Two electrons on a 3-sphere, between two solvable couplings

Two electrons on the surface of a 3-sphere in ℝ⁴ have H = −½(∇₁² + ∇₂²) + V, with V = 10/r along the chord r, for unit radius. For a radius of 10 bohr the energy is E/100 hartree. E is the lowest level of symmetry ¹D°, whose states are functions of r times (x₁y₂ − x₂y₁)(z₁ − z₂) + (x₁z₂ − x₂z₁)(y₁ − y₂).

Bounds are rounded outwards (lower ones down, upper ones up), and λ's fraction of the way between the solvable couplings is rounded down. Relative errors come from the printed numbers.

Write the state as f(r) times the free state with orbital momenta 1 and 2. On f, H = 11/2 + K + V, and means ⟨…⟩ have the weight r⁶(4 − r²)^(3/2) on [0, 2]. Here Krᵏ = ¼k(k + 10) rᵏ − k(k + 5) rᵏ⁻². With V = λ/r and ε = E − 11/2, f = Σcₖrᵏ needs k(k + 5)cₖ = λcₖ₋₁ + [¼(k − 2)(k + 8) − ε]cₖ₋₂, with c₀ = 1.

To end at degree 2 the series needs ε = 6, and then c₁ = (1/6)λ, c₂ = −3/7 + (1/84)λ² and c₃ = −(163/4032)λ + (1/2016)λ³. The largest zero of c₃, λ² = 163/2, λ ≈ 9.02774, gives the nodeless ground state f ≈ 1 + 1.505r + 0.5417r².

To end at degree 3 the series needs ε = 39/4, and then c₁ = (1/6)λ, c₂ = −39/56 + (1/84)λ², c₃ = −(313/4032)λ + (1/2016)λ³ and c₄ = 65/896 − (493/145152)λ² + (1/72576)λ⁴. The largest zero of c₄, λ² = 493/4 + √(158809/16), λ ≈ 14.9291, gives likewise f ≈ 1 + 2.488r + 1.957r² + 0.4915r³.

ε(λ) is concave, being a minimum of linear functions, and λ = 10 lies at least 0.16475 of the way from 9.02774 to 14.9291, so ε ≥ 6 + 0.16475 × 15/4 ≥ 6.6178. The two exact states, used as trial states, give the tangents 6 + 0.97226 × 0.64466 ≤ 6.6268 and 39/4 − 4.9291 × 0.62726 ≤ 6.6582, whose slopes are their means of 1/r.

At λ = 10 itself, take ε = 6.53, the best from a scan, and stop at degree 3, working with exact coefficients and rounding only for display:
f ≈ 1 + (5/3)r + 0.72405r² + 0.039187r³
(K + V − 6.53)f ≈ 0.008120r² + 0.1262r³.
Both are positive, so Barta gives ε ≥ 6.53.
With 6.93 and degree 2:
f ≈ 1 + (5/3)r + 0.69548r²
(K + V − 6.93)f ≈ −0.01190r − 0.6468r².
Their signs differ everywhere, so the mean energy is lower and ε ≤ 6.93.

⟨Krᵏ⟩ = 0 and ⟨r⟩ = μ = (16384/3465)/π ≈ 1.505105 give ⟨r²⟩ = 7/3, ⟨r³⟩ = (32/13)μ, ⟨r⁴⟩ = 6, ⟨r⁵⟩ = (256/39)μ and ⟨r⁶⟩ = 33/2. So Barta's unrounded f has ⟨f²⟩ ≈ 29.625, mean 6.53 + 0.0952246 and variance 0.0004968. The series ends at degree 3 with one change of sign at λ ≈ 4.860, where the second level is therefore at least 39/4, and it rises with λ, so Temple subtracts 0.0004968/(39/4 − 6.6252246).

Against the estimate ε ≈ 6.62515318 from 14 powers:
method | ε | relative error
chord | ≥ 6.6178 | 0.11%
series of degree 3 | ≥ 6.53 | 1.4%
Temple | ≥ 6.625065 | 0.0013%
better tangent | ≤ 6.6268 | 0.025%
series of degree 2 | ≤ 6.93 | 4.6%
mean of Barta's f | ≤ 6.625225 | 0.0011%
Hence 12.125065 ≤ E ≤ 12.125225.